Young-diagram inequalities for the SU(5) chain with pendant triangles

For each n ∈ ℤ, the sites aₙ, bₙ and cₙ have five states (colours), P swaps two sites, and

H = Σₙ [2 P(aₙ, aₙ₊₁) + 3 [P(aₙ, bₙ) + P(aₙ, cₙ)] + P(bₙ, cₙ)].

Bound the ground-state energy per cell, e, in exact rationals.

Bounds and percentage ranges are rounded outwards (lower ends down, upper ends up), but values after ≈ are rounded to the nearest. The gap and percentages come from the printed bounds.

Averaged over n, let x = ⟨P(aₙ, aₙ₊₁)⟩, y = ⟨P(aₙ, bₙ) + P(aₙ, cₙ)⟩/2 and z = ⟨P(bₙ, cₙ)⟩, so that e = 2x + 6y + z. A block here is two groups of sites, with one coupling inside each and one between them. The sum P(A) of all swaps in a group equals Σ(column − row) over the boxes of its Young diagram, which has at most five rows and is written by row lengths. The swaps across are P(A; B) = P(A ∪ B) − P(A) − P(B), and α⊗β → γ gives the diagrams of A, B and A ∪ B. A block's lowest level, averaged over its images under the lattice's symmetries, is a linear inequality on the means, and a linear program combines these.

Single bonds give x ≥ −1, y ≥ −1 and z ≥ −1, so e ≥ −2 − 6 − 1 = −9. Such blocks of three, four, five or six gain nothing in x, y and z alone.

Bring in the uncoupled p = ⟨P(aₙ, bₙ₊₁) + P(aₙ, cₙ₊₁) + P(bₙ, aₙ₊₁) + P(cₙ, aₙ₊₁)⟩/4, which must cancel in the end:
- 3P(b₁, c₁, a₂; a₁) − P(b₁, c₁, a₂) is least for [111]⊗[1] → [1111], at 3(−6 + 3) − (−3) = −6, tied with [21]⊗[1] → [211] and [3]⊗[1] → [31], so 3x + 6y − z − 2p ≥ −6.
- P(b₁, c₁, b₂, c₂; a₁, a₂) − P(a₁, a₂) is least for [1111]⊗[2] → [21111], at (−9 + 6 − 1) − 1 = −5, tied with [211]⊗[11] → [21111], [211]⊗[2] → [2211] and [22]⊗[2] → [222], so −x + 4y + 4p ≥ −5.
- P(a₁, b₁, b₂, c₂, a₃; a₂) is least for [2111]⊗[1] → [21111], at −9 + 5 = −4, so 2x + 2y + p ≥ −4.
Then e = (23/31)(3x + 6y − z − 2p) + (11/31)(−x + 4y + 4p) + (2/31)(2x + 2y + p) + (54/31)z ≥ −138/31 − 55/31 − 8/31 − 54/31 = −255/31 ≈ −8.2258. An optimal point is x = −25/31, y = −29/31, z = −1, p = −16/31.

All two-group blocks of up to six among seven consecutive sites (ordered a₁, b₁, c₁, a₂, …), with 10 unknowns, give e ≥ −641/78 ≈ −8.2179 from 6 inequalities, a separate certificate that is not printed. The uncoupled p was picked with hindsight, by trying subsets of the means in this program's certificate.

From above, take products of antisymmetrized blocks. A swap is −1 inside one, and between blocks its mean is the chance of equal colours. Periods of 1, 2, 3 and 4 cells were searched.
- Single sites, repeated every two cells: give colour 1 to a₁, b₂, colour 2 to b₁, a₂ and colour 3 to c₁, c₂. Then x = 0, y = 0 and z = 0, so e ≤ 0.
- Pairs, repeated every two cells: antisymmetrize a₁b₁ in colours {1, 2} and a₂b₂ in colours {3, 4}; give colour 1 to c₂ and colour 3 to c₁. Then x = 0, y = (−2×1 + 2×0)/4 = −1/2 and z = 0, so e ≤ −3.
- Up to five sites, repeated every two cells: antisymmetrize a₁b₁c₁ in colours {1, 2, 3} and a₂b₂c₂ in colours {1, 4, 5}. Then x = 1/9, y = −1 and z = −1, so e ≤ −61/9 ≈ −6.7778.

Numerically, weighted clusters of 7 sites certify e ≥ −7.946 (0.2 s for the best cluster tried), and a matrix-product state of bond dimension 32 certifies e ≤ −7.397 (15 s). The gap between the rational bounds −641/78 (from all two-group blocks) and −61/9 is 1.44, about 16% of the best upper bound's depth below the infinite-temperature energy of 1.8. By the numerical bounds, the rational lower bound's own error is 18 to 58% of that gap.

The matrix-product state has x = −0.297, y = −0.968, z = −0.998 and p = −0.110 (uncertified).